Charge transfer with four strictly correlated electrons on 8 sites of a square lattice

A finite lattice model has four electrons, at most one per site. The sites are A (0,0), B (1,0), C (0,1), D (5,0), E (6,0), F (4,1), G (5,1), H (5,2):

  A B       D E
  C       F G
            H

The Coulomb pair energy 60/r is rounded to w = 60, 42, 30, 27, 19, 15, 15, 13, 12, 12, 11, 10, 10 at squared distances r² = 1, 2, 4, 5, 10, 16, 17, 20, 25, 26, 29, 36, 37. For 0 ≤ x ≤ 0.8 the mean occupations are ρ = A 0.2, B 0.2 + x, C 0.1 + x, D 0.6, E 0.4, F 1 − x, G 0.9 − x, H 0.6. A plan is a mixture of configurations (lists of occupied sites) with these means, and V(x) is the least mean repulsion of any plan.

The pair energies are
   B  C  D  E  F  G  H
A 60 60 12 10 15 12 11
B    42 15 12 19 15 13
C       12 10 15 12 12
D          60 42 60 30
E             27 42 27
F                60 42
G                   60

Lower bounds. For a potential u on the sites, let c be the least of repulsion minus summed u over the 70 configurations. Averaging over a plan gives V(x) ≥ c + Σ u_i ρ_i(x), a line of slope u_B + u_C − u_F − u_G. Each u below is optimal at the stated x, and a configuration that attains c is in brackets.
1. At x = 0, u = (0, 10, 0, 113, 77, 111, 143, 93) has c = 201 − 367 = −166 (ADFG) and Σuρ = 396.1 − 244x, so V ≥ 230.1 − 244x.
2. At x = 0.8, u = (77, 65, 60, 17, 9, 9, 17, 0) has c = 201 − 219 = −18 (ABCD) and Σuρ = 72.5 + 99x, so V ≥ 54.5 + 99x.
3. Lines 1 and 2 cross at x ≈ 0.51, where u = (0, 9, 1, 38, 17, 38, 47, 17) has c = 152 − 93 = 59 (ADFH) and Σuρ = 122 − 75x, so V ≥ 181 − 75x.
4. Lines 1 and 3 cross at x ≈ 0.29, where u = (0, 9, 0, 61, 37, 43, 75, 37) has c = 152 − 141 = 11 (ADFH) and Σuρ = 185.9 − 109x, so V ≥ 196.9 − 109x.
5. Lines 2 and 3 cross at x ≈ 0.73, where u = (21, 10, 4, 20, 0, 21, 29, 0) has c = 141 − 51 = 90 (ABDH) and Σuρ = 65.7 − 36x, so V ≥ 155.7 − 36x.
6. Lines 1 and 4 cross at x ≈ 0.25, where u = (0, 9, 0, 111, 76, 109, 141, 92) has c = 201 − 361 = −160 (ADFG) and Σuρ = 389.9 − 241x, so V ≥ 229.9 − 241x.
7. Lines 3 and 4 cross at x ≈ 0.47, where u = (0, 9, 1, 57, 34, 38, 69, 37) has c = 152 − 132 = 20 (ADFH) and Σuρ = 172 − 97x, so V ≥ 192 − 97x.
8. Lines 3 and 5 cross at x ≈ 0.65, where u = (17, 25, 0, 35, 15, 36, 44, 15) has c = 141 − 92 = 49 (ABDH) and Σuρ = 120 − 55x, so V ≥ 169 − 55x.
9. Lines 2 and 5 cross at x ≈ 0.75, where u = (22, 10, 5, 19, 0, 20, 28, 0) has c = 141 − 51 = 90 (ABDH) and Σuρ = 63.5 − 33x, so V ≥ 153.5 − 33x.
10. Lines 4 and 7 cross at x ≈ 0.41, where u = (0, 9, 1, 60, 37, 42, 73, 37) has c = 152 − 139 = 13 (ADFH) and Σuρ = 182.6 − 105x, so V ≥ 195.6 − 105x.
11. Lines 4 and 10 cross at x ≈ 0.33, where u = (0, 9, 1, 62, 38, 43, 75, 38) has c = 152 − 143 = 9 (ADFH) and Σuρ = 187.6 − 108x, so V ≥ 196.6 − 108x.

Upper bounds. At both ends, and wherever the highest line changes, a plan attains it:
x = 0: 0.4 EFGH + 0.2 ADFG + 0.1 BDFG + 0.1 BDFH + 0.1 CDFG + 0.1 DFGH costs 0.4·258 + 0.2·201 + 0.1·211 + 0.1·161 + 0.1·201 + 0.1·294 = 230.1.
Lines 1 and 6, x = 0.2/3 = 1/15: 11/30 EFGH + 0.2 ADFG + 1/6 BDFH + 1/6 CDFG + 1/15 BDGH + 1/30 BEFG costs (11/30)·258 + 0.2·201 + (1/6)·161 + (1/6)·201 + (1/15)·193 + (1/30)·175 = 1283/6.
Lines 6 and 4, x = 33/132 = 0.25: 0.35 CEFG + 0.25 BDGH + 0.2 BDFH + 0.15 ADFH + 0.05 AEFG costs 0.35·166 + 0.25·193 + 0.2·161 + 0.15·152 + 0.05·166 = 169.65.
Lines 4 and 11, x = 0.3: 0.3 CEFG + 0.2 ADFH + 0.2 BDFH + 0.1 BCDG + 0.1 BDGH + 0.1 BEGH costs 0.3·166 + 0.2·152 + 0.2·161 + 0.1·156 + 0.1·193 + 0.1·169 = 164.2.
Lines 11 and 10, x = 1/3: 7/30 CEFG + 0.2 ADFH + 0.2 BDFH + 1/6 BCDG + 1/6 BEGH + 1/30 CDFH costs (7/30)·166 + 0.2·152 + 0.2·161 + (1/6)·156 + (1/6)·169 + (1/30)·153 = 160.6.
Lines 10 and 7, x = 3.6/8 = 0.45: 0.35 BCEG + 0.2 ADFH + 0.2 BDFH + 0.15 CDFH + 0.05 BCDG + 0.05 BEGH costs 0.35·133 + 0.2·152 + 0.2·161 + 0.15·153 + 0.05·156 + 0.05·169 = 148.35.
Lines 7 and 3, x = 11/22 = 0.5: 0.4 BCEG + 0.2 ADFH + 0.2 BDFH + 0.1 BCDH + 0.1 CDFH costs 0.4·133 + 0.2·152 + 0.2·161 + 0.1·124 + 0.1·153 = 143.5.
Lines 3 and 8, x = 12/20 = 0.6: 0.3 BCDH + 0.3 BCEG + 0.2 ADFH + 0.1 BCDF + 0.1 BEFH costs 0.3·124 + 0.3·133 + 0.2·152 + 0.1·145 + 0.1·140 = 136.
Lines 8 and 5, x = 13.3/19 = 0.7: 0.4 BCDH + 0.2 BCEG + 0.1 ABDH + 0.1 AEFH + 0.1 BCDF + 0.1 BCEF costs 0.4·124 + 0.2·133 + 0.1·141 + 0.1·132 + 0.1·145 + 0.1·125 = 130.5.
Lines 5 and 9, x = 2.2/3 = 11/15: 13/30 BCDH + 0.2 BCEF + 1/6 BCEG + 2/15 ABDH + 1/30 ACDF + 1/30 AEFH costs (13/30)·124 + 0.2·125 + (1/6)·133 + (2/15)·141 + (1/30)·156 + (1/30)·132 = 129.3.
Lines 9 and 2, x = 99/132 = 0.75: 0.45 BCDH + 0.2 BCEF + 0.15 ABDH + 0.15 BCEG + 0.05 ACEF costs 0.45·124 + 0.2·125 + 0.15·141 + 0.15·133 + 0.05·137 = 128.75.
x = 0.8: 0.4 BCDH + 0.2 BCEF + 0.1 ABCD + 0.1 ABDH + 0.1 BCEG + 0.1 BCEH costs 0.4·124 + 0.2·125 + 0.1·201 + 0.1·141 + 0.1·133 + 0.1·116 = 133.7.
Mixing neighbouring plans attains it in between, so V is exact throughout. Its greatest sag below its end-to-end chord is 30.33, and relative to that the largest gap was 123% with 2 lines, 20% with 3, 10% with 4, 3.2% with 5 to 7, 1.1% with 8 or 9 and 0.082% with 10.

At a kink two potentials are optimal, so their difference stops a combination of counts n from fluctuating:
x | slope | in every optimal plan
1/15 | −244 → −241 | 2n(AC) + n(BEH) = 2
0.25 | −241 → −109 | 66n(FG) + 55n(H) + 50n(D) + 39n(E) = 171, and also n(ABC) = 1
0.3 | −109 → −108 | n(CDEH) = 2
1/3 | −108 → −105 | n(ABC) − n(DG) = 0
0.45 | −105 → −97 | 4n(FG) + 3n(DE) = 7
0.5 | −97 → −75 | 22n(G) + 20n(H) + 19n(D) + 17n(E) = 39, and also n(DG) = 1
0.6 | −75 → −55 | 19n(A) + 18n(B) + n(C) − n(DG) = 18, and also n(AB) = 1
0.7 | −55 → −36 | n(AC) = 1
11/15 | −36 → −33 | 2n(AC) + n(BEH) = 4
0.75 | −33 → 99 | 66n(FG) + 57n(D) + 55n(H) + 46n(E) = 112, and also n(ABC) = 2
For any bias b between −241 and −109, V(x) − bx is least at x = 0.25.